Two-electron density-matrix bounds for PbH₃⁺, (6e, 7o)

The model geometry is planar D3h, with these bond lengths in Å: each Pb–H 1.74. H is the Coulomb Hamiltonian of 6 electrons in the 7 natural orbitals of a ¹A₁ CASSCF/def2-SVP (core potential on Pb) solution, with 9 inner orbitals (4 a₁, 1 a₂, 2 b₁, 2 b₂) kept full. This finite model is defined by its integrals in double precision, and its lower bounds say nothing about the continuum.

Orbitals (C2v labels; main atomic weights):
1 (a₁): σ(Pb–H); Pb 6s 67%, H 1s 31%
2 (a₁): σ(Pb–H1); Pb 6p 41%, H1 1s 37%
3 (b₂): σ(Pb–H2, Pb–H3); H2/H3 1s 56%, Pb 6p 41%
4 (a₁): σ*(Pb–H); H 1s 66%, Pb 6s 32%
5 (a₁): σ*(Pb–H1); Pb 6p 52%, H1 1s 28%
6 (b₂): σ*(Pb–H2, Pb–H3); Pb 6p 52%, H2/H3 1s 42%
7 (b₁): Pb 6pπ

The determinant Φ with occupations |2220000⟩ lies at −193.2304 hartree. E is H's lowest singlet eigenvalue, in millihartree (mEh) from there, and −E will be called the correlation energy. How closely does each positivity condition bound E, and what does it forbid?

Energy bounds are rounded outwards (lower ones down, upper ones up). The gaps and percentages that follow come from the printed numbers, and are rounded down where marked ≥.

⟨H⟩ is linear in the one- and two-electron density matrices (the moments), so its minimum under conditions that every state obeys is a lower bound, here certified in interval arithmetic. The minimizing moments are called the optimum. With annihilators a, occupations n = a†a and their total N, ⟨B†B⟩ ≥ 0 for any linear combination B of monomials aa (D), a†a† (Q) or a†a (G). For aaa (T1) or a†aa (T2), the three-electron terms cancel in ⟨B†B + BB†⟩ ≥ 0. The moments are spin-invariant, and obey the sum rules ⟨X(N − 6)⟩ = ⟨XS_z⟩ = 0 for X = 1 or a†a. So the 6 electrons form 6 singlet and 9 triplet pairs, and the 8 holes 10 and 18. The 245 distinct moments fill blocks of these sizes.
operators | A₁ | A₂ | B₁ | B₂
D, Q, spin 0 | 14 | 2 | 4 | 8
D, Q, spin 1 | 7 | 2 | 4 | 8
G, spin 0 | 21 | 4 | 8 | 16
G, spin 1 | 21 | 4 | 8 | 16
T1, spin 1/2 | 40 | 16 | 20 | 36
T1, spin 3/2 | 8 | 8 | 7 | 12
T2, spin 1/2 | 124 | 48 | 61 | 110
T2, spin 3/2 | 48 | 24 | 27 | 48

H couples Φ by V = 79 mEh to a function with occupations |2202000⟩ that lies Δ = 868 above it, so those two alone reach about Δ/2 − √(V² + Δ²/4) = −7.1. Full CI (152 ¹A₁ functions) gives a state Ψ with the leading weights |2220000⟩ 0.943, |2202000⟩ 0.0096, |2022000⟩ 0.0096, |2111010⟩ 0.0069, |1121100⟩ 0.0047, |1211010⟩ 0.0047 and occupations 1.979, 1.952, 1.952, 0.065, 0.022, 0.022, 0.007. Ψ proves E ≤ −58.3889 and is numerically exact, so a lower bound's gap to that is its own slack. Among cheaper upper bounds, CISD (35 functions) gives −56.0, CISDT (80 functions) gives −56.86 and CISDTQ (130 functions) gives −58.367.

In the ladder, Pauli caps each spin orbital at one electron. An eigenvalue is the least value of a condition's mean square over B with coefficients of norm 1, and the last column has those below −10⁻⁵ of the next two conditions, at each optimum.
conditions | E ≥ | gap | gap over −E | seconds | eigenvalues
D | −1218 | 1159.6111 | 1986% | 0.06 | Q −1.1, G −2.4
D+Pauli | −1031 | 972.6111 | 1666% | 0.07 | Q −0.96, G −1.7
DQ | −113.9 | 55.5111 | 95% | 0.1 | G −0.12, T1 −0.073
DG | −69.11 | 10.7211 | 18% | 0.2 | Q −0.027, T1 −0.027
DQG | −66.79 | 8.4011 | 14% | 0.2 | T1 −0.0092, T2 −0.014
DQG+T1 | −60.63 | 2.2411 | 3.8% | 0.4 | T2 −0.0018
DQG+T2 | −58.4818 | 0.0929 | 0.16% | 1.3 | T1 −0.00005
DQG+T1+T2 | −58.4782 | 0.0893 | 0.15% | 1.6 | –

D alone lets orbital 1 [σ(Pb–H)] hold 2.80 electrons, and Pauli closes 16% of the D gap.

The D+Pauli optimum violates Q, for example on orbitals 1 [σ(Pb–H)] and 2 [σ(Pb–H1)]. Take B₁ = a†₁↑a†₁↓ and B₂ = a†₂↑a†₂↓.
rounded mean of | Ψ | D+Pauli
B₁†B₁ = (1−n₁↑)(1−n₁↓) = 1 − n₁↑ − n₁↓ + n₁↑n₁↓ | 0.005 | 0.190
B₂†B₂ = (1−n₂↑)(1−n₂↓) = 1 − n₂↑ − n₂↓ + n₂↑n₂↓ | 0.017 | 0.051
B₁†B₂ = a₁↓a₁↑a†₂↑a†₂↓ = a†₂↑a†₂↓a₁↓a₁↑ | 0.004 | −0.618
In the last column the cross term's size exceeds the Cauchy–Schwarz limit √(0.190×0.051) = 0.098. For B = B₁ + B₂, ⟨B†B⟩ = 0.190 + 0.051 − 2×0.618 = −0.995, against 0.030 in Ψ. In all, Q closes 94% of the D+Pauli gap. Imposing this 2×2 block alone gives E ≥ −1006, or 2.7% of the gain from Q. All of Q on these 2 orbitals gives E ≥ −851, or 20% of that gain.

The DQ optimum violates G, for example on orbital 7 [Pb 6pπ]. For B = a†₇↑a₇↓, B†B = (1−n₇↑)n₇↓ = n₇↓ − n₇↑n₇↓ has the rounded mean 0.000 in Ψ, but −0.026 in that optimum. In all, G closes 85% of the DQ gap. Imposing this inequality alone gives E ≥ −109.8, or 8.7% of the gain from G.

The DG optimum violates Q, for example on orbitals 2 [σ(Pb–H1)], 3 [σ(Pb–H2, Pb–H3)] and 4 [σ*(Pb–H)]. Take B₁ = a†₄↑a†₄↓, B₂ = a†₂↑a†₂↓ and B₃ = a†₃↑a†₃↓.
rounded mean of | Ψ | DG
B₁†B₁ = (1−n₄↑)(1−n₄↓) = 1 − n₄↑ − n₄↓ + n₄↑n₄↓ | 0.956 | 0.954
B₂†B₂ = (1−n₂↑)(1−n₂↓) = 1 − n₂↑ − n₂↓ + n₂↑n₂↓ | 0.017 | 0.017
B₃†B₃ = (1−n₃↑)(1−n₃↓) = 1 − n₃↑ − n₃↓ + n₃↑n₃↓ | 0.017 | 0.017
B₁†B₂ = a₄↓a₄↑a†₂↑a†₂↓ = a†₂↑a†₂↓a₄↓a₄↑ | −0.097 | −0.105
B₁†B₃ = a₄↓a₄↑a†₃↑a†₃↓ = a†₃↑a†₃↓a₄↓a₄↑ | −0.097 | −0.105
B₂†B₃ = a₂↓a₂↑a†₃↑a†₃↓ = a†₃↑a†₃↓a₂↓a₂↑ | 0.008 | −0.010
For B = B₁ + 3B₂ + 3B₃, the last column gives ⟨B†B⟩ = 0.954 + 9×0.017 + 9×0.017 − 6×0.105 − 6×0.105 − 18×0.010 = −0.180, against 0.242 in Ψ. In all, Q closes 22% of the DG gap. Imposing this 3×3 block alone gives E ≥ −68.91, or 8.6% of the gain from Q. All of Q on these 3 orbitals gives E ≥ −68.91, or 8.6% of that gain.

The DQG optimum violates T1, for example on orbitals 2 [σ(Pb–H1)], 3 [σ(Pb–H2, Pb–H3)] and 4 [σ*(Pb–H)]. For B = a₄↓a₃↑a₂↑ (braces are anticommutators), {B†, B} = n₂↑n₃↑n₄↓ + (1−n₂↑)(1−n₃↑)(1−n₄↓) = 1 − n₂↑ − n₃↑ − n₄↓ + n₂↑n₃↑ + n₂↑n₄↓ + n₃↑n₄↓ has the mean 0.003 in Ψ, but −0.004 in that optimum. In all, T1 closes 73% of the DQG gap. Imposing this inequality alone gives E ≥ −66.59, or 3.2% of the gain from T1. All of T1 on these 3 orbitals gives E ≥ −66.43, or 5.8% of that gain.

The DQG optimum violates T2, for example on orbitals 2 [σ(Pb–H1)], 3 [σ(Pb–H2, Pb–H3)], 4 [σ*(Pb–H)] and 7 [Pb 6pπ]. Take B₁ = a†₇↓a₂↓a₂↑, B₂ = a†₇↓a₃↓a₃↑ and B₃ = a†₇↓a₄↓a₄↑.
rounded mean of | Ψ | DQG
{B₁†, B₁} = n₂↑n₂↓(1−n₇↓) + (1−n₂↑)(1−n₂↓)n₇↓ = n₇↓ + n₂↑n₂↓ − n₂↑n₇↓ − n₂↓n₇↓ | 0.966 | 0.970
{B₂†, B₂} = n₃↑n₃↓(1−n₇↓) + (1−n₃↑)(1−n₃↓)n₇↓ | 0.966 | 0.970
{B₃†, B₃} = n₄↑n₄↓(1−n₇↓) + (1−n₄↑)(1−n₄↓)n₇↓ | 0.024 | 0.019
{B₁†, B₂} = [(1−n₇↓) + n₇↓]a†₂↑a†₂↓a₃↓a₃↑ = a†₂↑a†₂↓a₃↓a₃↑ | 0.008 | 0.008
{B₁†, B₃} = [(1−n₇↓) + n₇↓]a†₂↑a†₂↓a₄↓a₄↑ = a†₂↑a†₂↓a₄↓a₄↑ | −0.097 | −0.110
{B₂†, B₃} = [(1−n₇↓) + n₇↓]a†₃↑a†₃↓a₄↓a₄↑ = a†₃↑a†₃↓a₄↓a₄↑ | −0.097 | −0.110
For B = B₁ + B₂ + 7B₃, the last column gives ⟨B†B + BB†⟩ = 0.970 + 0.970 + 49×0.019 + 2×0.008 − 14×0.110 − 14×0.110 = −0.193, against 0.408 in Ψ. In all, T2 closes 99% of the DQG gap. Imposing this 3×3 block alone gives E ≥ −66.67, or 1.4% of the gain from T2. All of T2 on these 4 orbitals gives E ≥ −66.43, or 4.3% of that gain.

The DQG+T1 optimum violates T2, for example on orbitals 1 [σ(Pb–H)], 4 [σ*(Pb–H)], 5 [σ*(Pb–H1)] and 6 [σ*(Pb–H2, Pb–H3)]. Take B₁ = a†₁↓a₄↑a₁↑, B₂ = a†₆↓a₆↑a₄↑ and B₃ = a†₅↓a₅↑a₄↑.
rounded mean of | Ψ | DQG+T1
{B₁†, B₁} = n₁↑(1−n₁↓)n₄↑ + (1−n₁↑)n₁↓(1−n₄↑) = n₁↓ − n₁↑n₁↓ + n₁↑n₄↑ − n₁↓n₄↑ | 0.00391 | 0.00220
{B₂†, B₂} = n₄↑n₆↑(1−n₆↓) + (1−n₄↑)(1−n₆↑)n₆↓ | 0.00120 | 0.00083
{B₃†, B₃} = n₄↑n₅↑(1−n₅↓) + (1−n₄↑)(1−n₅↑)n₅↓ | 0.00120 | 0.00083
{B₁†, B₂} = −[n₄↑ + (1−n₄↑)]a†₁↑a†₆↓a₆↑a₁↓ = −a†₁↑a†₆↓a₆↑a₁↓ | −0.00048 | −0.00113
{B₁†, B₃} = −[n₄↑ + (1−n₄↑)]a†₁↑a†₅↓a₅↑a₁↓ = −a†₁↑a†₅↓a₅↑a₁↓ | −0.00048 | −0.00113
{B₂†, B₃} = [n₄↑ + (1−n₄↑)]a†₅↓a†₆↑a₆↓a₅↑ = a†₅↓a†₆↑a₆↓a₅↑ | −0.00090 | −0.00052
For B = B₁ + B₂ + B₃, the last column gives ⟨B†B + BB†⟩ = 0.00220 + 0.00083 + 0.00083 − 2×0.00113 − 2×0.00113 − 2×0.00052 = −0.00170, against 0.00259 in Ψ. In all, T2 closes 96% of the DQG+T1 gap. Imposing this 3×3 block alone gives E ≥ −60.57, or 2.8% of the gain from T2. All of T2 on these 4 orbitals gives E ≥ −60.49, or 6.5% of that gain.

The optima's moments, here and above, are uncertified. In this selection, n with no arrow counts both spins, and S is an orbital's spin.
rounded mean of | Ψ | DQG+T1+T2 | DQG+T1 | DQG | DQ
n₁ | 1.979 | 1.979 | 1.978 | 1.972 | 1.944
n₂, n₃ | 1.952 | 1.952 | 1.949 | 1.947 | 1.916
n₄ | 0.065 | 0.065 | 0.068 | 0.066 | 0.087
n₅, n₆ | 0.022 | 0.022 | 0.023 | 0.027 | 0.042
n₇ | 0.007 | 0.007 | 0.010 | 0.015 | 0.052
a†₄↑a†₄↓a₂↓a₂↑ | −0.097 | −0.097 | −0.098 | −0.110 | −0.147
a†₇↑a†₇↓a₁↓a₁↑ | −0.058 | −0.058 | −0.064 | −0.085 | −0.211
a†₅↑a†₅↓a₂↓a₂↑ | −0.055 | −0.055 | −0.056 | −0.061 | −0.128
S₄·S₅ | −0.009 | −0.009 | −0.009 | −0.008 | −0.006
S₂·S₃ | −0.006 | −0.006 | −0.006 | −0.005 | −0.014

So −58.4782 ≤ E ≤ −58.3889. CISD provably holds at least 56.0/66.79 ≥ 83.8% of the correlation energy by DQG, and 56.0/58.4782 ≥ 95.7% by DQG+T1+T2.